How much charge puts LiH³⁺'s 4fφ level at −25/72?

An electron in ℝ³ has H = −½Δ − λ(3/r_A + 1/r_B) in atomic units, with A and B fixed 6 apart. 4fφ is the lowest level with axial angular momentum 3. We enclose the coupling λ at which its energy is −25/72.

Bounds are rounded outwards (lower ones down, upper ones up), and the denominator ⟨P·WP⟩ is rounded down. Gaps come from the printed bounds.

Put ξ = (r_A+r_B)/6, η = (r_B−r_A)/6 and ψ = (x+iy)³e^(−2.5ξ)P(ξ,η), with AB along z. Times 2r_Ar_B, the equation becomes LP = λWP, with W = 24ξ + 12η ≥ 12 and
LP = −(ξ²−1)(P_ξξ − 5P_ξ) − 8ξ(P_ξ − 2.5P) − (1−η²)(P_ηη − 6.25P) + 8ηP_η.
L is symmetric for the weight [(ξ²−1)(1−η²)]³e^(−5ξ), under which ξ and η are independent, with ⟨ξ⟩ = 726/365, ⟨ξ²⟩ = 7633/1825, ⟨ξ³⟩ = 85022/9125, ⟨ξ⁴⟩ = 200949/9125, ⟨η²⟩ = 1/9, ⟨η⁴⟩ = 1/33, ⟨η⁶⟩ = 5/429, ⟨η⁸⟩ = 7/1287 and ⟨η¹⁰⟩ = 7/2431.

λ is the lowest eigenvalue of this problem, and Temple's bound needs a floor ρ under the second. The values of 1/λ are the eigenvalues of the attraction relative to −½Δ + 25/72. For one charge Z they are (6/5)Z times 1/4 (once), 1/5, 1/6, …, from hydrogen's levels at m = 3. By Weyl's inequality, the sum's second is at most A's second plus B's first. So 1/λ₂ ≤ (18/5)(1/5) + (6/5)(1/4), and ρ = 50/51 will do. Adding the two top ones already gives λ ≥ 5/6.

L acts as
L(1) = 6.25 + 20ξ − 6.25η²,
L(η) = 14.25η + 20ξη − 6.25η³,
L(η²) = −2 + 24.25η² + 20ξη² − 6.25η⁴,
L(ξ) = −5 − 1.75ξ + 25ξ² − 6.25ξη²,
L(η³) = −6η + 36.25η³ + 20ξη³ − 6.25η⁵,
so P = 6 + ξ + 10η + 9η² + 4η³ has LP = 14.5 + 118.25ξ + 118.5η + 25ξ² + 200ξη + 180.75η² + 173.75ξη² + 82.5η³ + 80ξη³ − 56.25η⁴ − 25η⁵ and WP = 144ξ + 72η + 24ξ² + 252ξη + 120η² + 216ξη² + 108η³ + 96ξη³ + 48η⁴.
Then ⟨P·LP⟩/⟨P·WP⟩ ≈ 4549.12/5004.32, the mean, is between 0.909 and 0.9091, so λ ≤ 0.9091. The residual f = LP − 0.91WP is
14.5 − 12.79ξ + 52.98η + 3.16ξ² − 29.32ξη + 71.55η² − 22.81ξη² − 15.78η³ − 7.36ξη³ − 99.93η⁴ − 25η⁵.
Averaged over η, f² is about 635.09 − 935.08ξ + 476.16ξ² − 96.850ξ³ + 9.9856ξ⁴, and its exact coefficients give ⟨f²⟩ ≤ 84.2. The variance is at most ⟨f²/W⟩/⟨P·WP⟩, and W ≥ 12 puts that under 84.2/(12×5004.32) ≤ 0.00141. Temple's bound, mean − variance/(ρ − mean), is λ ≥ 0.909 − 0.00141/(50/51 − 0.9091) ≥ 0.889.

Goerisch's device recovers what W ≥ 12 wastes: for any polynomial w, ⟨f²/W⟩ ≤ 2⟨fw⟩ − ⟨Ww²⟩ + ⟨(f−Ww)²⟩/12. From 7.02 at w = 0, the best w of degrees (0,1) in ξ and η gives 3.74 (λ ≥ 0.8985), (1,2) gives 2.48 (λ ≥ 0.9020), (1,4) gives 1.64 (λ ≥ 0.9044), (2,6) gives 1.46 (λ ≥ 0.9049) and (4,8) gives 1.44 (λ ≥ 0.9049).

At w = 0, dropping any term but the 6 from 6 + ξ + 10η + 9η² + 4η³ leaves [0.147, 0.942] without 10η, [0.711, 0.916] without 9η², [0.884, 0.909] without ξ and [0.861, 0.911] without 4η³.

Lehmann's method maximizes Temple's bound over all P of given degrees in ξ and η, still with ρ = 50/51. The small w has the same degrees as P, and the large w, which the gap refers to, one more in ξ and two more in η. Each row raises whichever degree turns out to help more.
degrees | λ ≥ (small w) | λ ≥ (large w) | λ ≤ | gap/λ | time
(0,0) | 0.016 | 0.686 | 0.950 | 29% | 2 ms
(0,1) | 0.781 | 0.872 | 0.917 | 5.0% | 3 ms
(0,2) | 0.873 | 0.897 | 0.910 | 1.4% | 6 ms
(0,3) | 0.8904 | 0.9031 | 0.9088 | 0.63% | 6 ms
(1,3) | 0.90523 | 0.90681 | 0.90769 | 0.097% | 20 ms
(1,4) | 0.90706 | 0.90743 | 0.90763 | 0.022% | 30 ms
(2,4) | 0.907415 | 0.907546 | 0.907609 | 0.0069% | 50 ms
(2,5) | 0.907570 | 0.907593 | 0.907606 | 0.0014% | 80 ms
(3,5) | 0.9075943 | 0.9076015 | 0.9076050 | 0.00039% | 0.1 s

By scaling, charges 3 and 1 at the distance 6λ have the energy (−25/72)/λ². By the virial theorem, distance times energy falls as they part, so LiH³⁺ at 6 has 4fφ below (−25/72)/0.907605 ≤ −0.3825.